The monomer–dimer gas on a three-dimensional net with coordination 5, 6 and 9

The infinite net has sites A, B and C in each cell (r₁,r₂,r₃). The bonds are A–A(1,0,0), A–B, A–B(1,−1,0), A–C(0,0,−1), B–B(1,0,0), B–B(0,1,0), B–B(1,−1,0), B–C, C–C(1,0,0), C–C(0,1,0) and their translates, where a bare letter means cell 0. Dimers cover bonds, no two sharing a site, with activity z = 1. Bound the pressure p = lim (ln Z)/N per site.

Bounds are rounded outwards (lower ones down, upper ones up), and the gaps between them come from the printed numbers.

By Heilmann–Lieb the matching polynomial's roots are real, with squares x ≤ 4(9 − 1) = 32. So p is the mean of g(x) = ½ ln(1 + x), whose derivatives alternate in sign. By Godsil, ⟨xᵏ⟩ counts closed walks of length 2k on the tree of self-avoiding paths.

From A, the paths of 1, 2, … steps number 5, 29, 190, 1164, and the closed walks of 2, 4, … steps 5, 5² + 2×4 + 2×8 + 5 = 54, 5³ + 2×5×29 + 2×4² + 2×8² + 5² + 190 = 790, then 13626 and 259300.
From B, the paths of 1, 2, … steps number 9, 61, 368, 2136, and the closed walks of 2, 4, … steps 9, 9² + 2×4 + 6×8 + 5 = 142, 9³ + 2×9×61 + 2×4² + 6×8² + 5² + 368 = 2636, then 52948 and 1114370.
From C, the paths of 1, 2, … steps number 6, 32, 188, 1130, and the closed walks of 2, 4, … steps 6, 6² + 4 + 8 + 4×5 = 68, 6³ + 2×6×32 + 4² + 8² + 4×5² + 188 = 968, then 15762 and 281710.
With three rings of 3 bonds per cell, the mean first departs from that on the tree of all non-reversing paths at k = 3: 4412/3 − 6×3/3 = 4394/3.

For k = 0, 1, …, the moments mₖ = ⟨xᵏ⟩ begin 1, 20/3, 88, 4394/3, 82336/3, 1655380/3, 11611058, 756272530/3. The means of (32 − x)xᵏ begin 76/3, 376/3, 4054/3, 19424, 979372/3, 18138986/3.

A Gauss, Radau or Lobatto rule replaces the spectrum by a few weighted nodes with the same moments up to order K, fixing none, one or both ends of x's range as nodes. The others are the roots of a polynomial that is orthogonal under the weight which vanishes at those ends. The rule integrates a Hermite interpolant of g, whose remainder has one sign, so rules with a node at 0 give lower bounds and the others upper bounds.
K = 1: Lobatto gives (19/24) g(0) + (5/24) g(32), so p ≥ 0.364.
   Gauss gives g(20/3), so p ≤ 1.019.
K = 2: Radau gives (49/99) g(0) + (50/99) g(66/5), so p ≥ 0.670.
   Radau gives (722/771) g(94/19) + (49/771) g(32) ≈ 0.835 + 0.111, so p ≤ 0.946.
K = 3: Lobatto gives 0.4284 g(0) + 0.5479 g(2027/188) + 0.02374 g(32) ≈ 0 + 0.6757 + 0.0415, so p ≥ 0.717.
   Gauss, from the roots of 196x² − 3951x + 9092, gives 0.72965 g(2.6494) + 0.27035 g(17.509) ≈ 0.4723 + 0.3945, so p ≤ 0.867.
K = 4: Radau, from the roots of 4546x² − 121676x + 607367, gives 0.3231 g(0) + 0.5158 g(6.638) + 0.1611 g(20.13) ≈ 0 + 0.524 + 0.246, so p ≥ 0.770.
   Radau, from the roots of 41682x² − 726092x + 1368839, gives 0.6678 g(2.151) + 0.3228 g(15.27) + 0.009427 g(32) ≈ 0.3832 + 0.4502 + 0.0165, so p ≤ 0.850.
K = 5: Lobatto, from the roots of x² − 24.110x + 104.97, gives 0.2944 g(0) + 0.5016 g(5.703) + 0.2003 g(18.41) + 0.003743 g(32) ≈ 0 + 0.4772 + 0.2970 + 0.0065, so p ≥ 0.780.
   Gauss, from the roots of 588725x³ − 19547596x² + 155057326x − 175812942, gives 0.5361 g(1.356) + 0.357216 g(10.1466) + 0.1067 g(21.70) ≈ 0.2297 + 0.4306 + 0.1666, so p ≤ 0.827.

Gaps are relative to the last row's midpoint, p ≈ 0.807.
K | p ≥ | p ≤ | gap/p
6 | 0.795 | 0.823 | 3.5%
7 | 0.798 | 0.815 | 2.1%
8 | 0.8033 | 0.8129 | 1.2%
9 | 0.8043 | 0.8102 | 0.73%
These rules and 9 exact moments took 1 s. The Mayer series begins 10/3 − 22 + 2197/9 − 10292/3 ≈ −3205, with growing terms. At K = 8, knowing only x ≤ 64 gives p ≤ 0.8138, and having no ceiling p ≤ 0.8145, which multiply the gap by 1.1 and 1.2.

The covered share of the sites is ρ = ⟨zx/(1 + zx)⟩. Its derivatives in x alternate too, and the rules without the top node are Padé approximants. These are the first few.
ρ ≤ 20z/(3 + 20z) ≤ 0.8696
ρ ≥ 100z/(15 + 198z) ≥ 0.4694
ρ ≤ (3920z + 27276z²)/(588 + 11853z + 27276z²) ≤ 0.7855
ρ ≥ (90920z + 1233376z²)/(13638 + 365028z + 1822101z²) ≥ 0.6017
K = 9 gives 0.675 ≤ ρ ≤ 0.699. The Bethe approximation, which ignores rings, gives p ≈ 0.8077, and that is not excluded by the bounds.